Temple's bound with a proved gap for an 11-site piece of the triangular lattice in the Hubbard model

The sites, with one orbital each, lie on a triangular grid:

 1   2       3
   4   5   6   7
         8       9
          10  11

The 15 nearest-neighbour bonds are 1–2, 4–5–6–7, 10–11, 1–4, 2–4, 2–5, 3–6, 3–7, 5–8, 6–8, 7–9, 8–10 and 9–11. The Hamiltonian is H = −t Σ hᵢⱼ + Σ εᵢnᵢ + U Σ nᵢ↑nᵢ↓, where hᵢⱼ = Σσ (c†ᵢσ cⱼσ + h.c.) hops along a bond. Here t = −1 and U = 3, so energies are in units of |t|. The site energy εᵢ is 2 on site 1, and 0 elsewhere.

With five electrons and total spin 3/2, this finite lattice model has 3,168 multiplets, with energies E₀ ≤ E₁ ≤ …. We bound E₀ from both sides, using only products of the Hamiltonian with vectors.

Bounds are rounded outwards: lower ones (including Temple's ρ) down, and upper ones (the mean energies) up. Differences and percentages come from the printed numbers.

Temple's inequality says that a state with mean energy m and variance σ² gives E₀ ≥ m − σ²/(ρ − m), provided that m < ρ ≤ E₁. It follows from ⟨(H − E₀)(H − ρ)⟩ ≥ 0. A Ritz value for E₁ is an upper bound, so it can't serve as ρ. But the repulsion is positive, so no level Eⱼ falls as U grows, and at U = 0 all are known. The one-electron levels are −2, −1.8255, −1.4142, −1, −0.8810, −0.3379, 0.5570, 1.4142, 1.4954, 2.6228 and 3.3692. Listing their occupations from the lowest up, the free quartets begin:

level | occupations | energy
E₀ | 2111 | −8.2397
E₁ | 21101 | −8.1207
E₂ | 1211 | −8.0652
E₃ | 12101 | −7.9462
E₄ | 21011 | −7.7065
E₅ | 1121 | −7.6539
E₆ | 211001 | −7.5776
E₇ | 11201 | −7.5349
E₈ | 12011 | −7.5320
E₉ | 121001 | −7.4031
E₁₀ | 20111 | −7.2952
E₁₁ | 1112 | −7.2397

The free E₁ gives ρ = −8.121, but at U = 3 the best trial state has m = −7.6701593, which is above it. So start from E₁₁ ≥ −7.240 and raise U in steps, with the start and the steps planned from the numerical low spectrum up to the final U. Eⱼ ≥ x means that at most j levels lie below x, so finding i of them in a window under x leaves at most j − i below the window, there and at all larger U. Residuals verify each value to 10⁻⁴ (0.1 s in all, without the planning).

U | known | eigenvalues found below that | conclusion
0.1 | E₁₁ ≥ −7.240 | −7.2535 | E₁₀ ≥ −7.254
0.35 | E₁₀ ≥ −7.254 | −7.2697, −7.3718, −7.3880, −7.4426 | E₆ ≥ −7.443
0.6 | E₆ ≥ −7.443 | −7.4494 | E₅ ≥ −7.450
0.9 | E₅ ≥ −7.450 | −7.4585 | E₄ ≥ −7.459
1.35 | E₄ ≥ −7.459 | −7.4657 | E₃ ≥ −7.466
1.75 | E₃ ≥ −7.466 | −7.4706, −7.4800 | E₁ ≥ −7.481

So ρ = −7.481 is valid at U = 3, whereas such a chain from E₉ or E₁₀ is estimated to end near −7.68. The trial states are Lanczos vectors grown from the free ground quartet, which has Σ⟨nᵢ↑nᵢ↓⟩ = 0.0776 + 0.0586 + 0.0677 + 0.0543 + 0.0394 + 0.0337 = 0.3313, and so m ≈ −8.2397 + 3×0.3313. The tridiagonal matrix begins with −7.25, −1.13, −2.71, −0.80, −1.26 on its diagonal and 1.41, 2.42, 2.92, 3.05 beside it. Lehmann's bound is Temple's for the vector of the same Krylov space that makes it highest. Widths are shares of the 0.425 that m gains in all.

Lanczos steps | m ≥ E₀ | σ² | ρ − m | Temple | width | Lehmann | width
0 | −7.245 | 1.99 | −0.236 | no bound | – | no bound | –
1 | −7.5559 | 0.270 | 0.0749 | −11.2 | 857% | −10.9 | 787%
2 | −7.621 | 0.135 | 0.140 | −8.59 | 228% | −8.28 | 155%
3 | −7.649 | 0.0529 | 0.168 | −7.97 | 76% | −7.85 | 47%
4 | −7.6614 | 0.0239 | 0.1804 | −7.80 | 33% | −7.738 | 18%
6 | −7.6678 | 0.00557 | 0.1868 | −7.698 | 7.1% | −7.683 | 3.6%
8 | −7.6692 | 0.00155 | 0.1882 | −7.6775 | 2.0% | −7.6729 | 0.87%
10 | −7.66979 | 0.000866 | 0.18879 | −7.6744 | 1.1% | −7.6712 | 0.33%
12 | −7.67005 | 0.000278 | 0.18905 | −7.6716 | 0.36% | −7.67056 | 0.12%
15 | −7.670145 | 0.0000485 | 0.189145 | −7.67041 | 0.062% | −7.67025 | 0.025%
20 | −7.6701593 | 0.0000026 | 0.1891593 | −7.670174 | 0.0035% | −7.670165 | 0.0013%

Taking E₀ ≈ −7.6701593, after four steps the upper bound is off by 0.0088 and Temple's by 0.13. The inequality allows the admixed states to sit at ρ, 0.189 above E₀, while their typical excitation energy σ²/(m − E₀) is 0.0239/0.0088 ≈ 2.7. The numerical E₁ ≈ −7.280 in place of ρ would narrow Temple's last bracket by a factor of 2.06. Temple's last bound is −7.670174, and Lehmann's best gives −7.670165 ≤ E₀ ≤ −7.6701593. This quartet is nondegenerate, with the next at least 0.1891593 higher.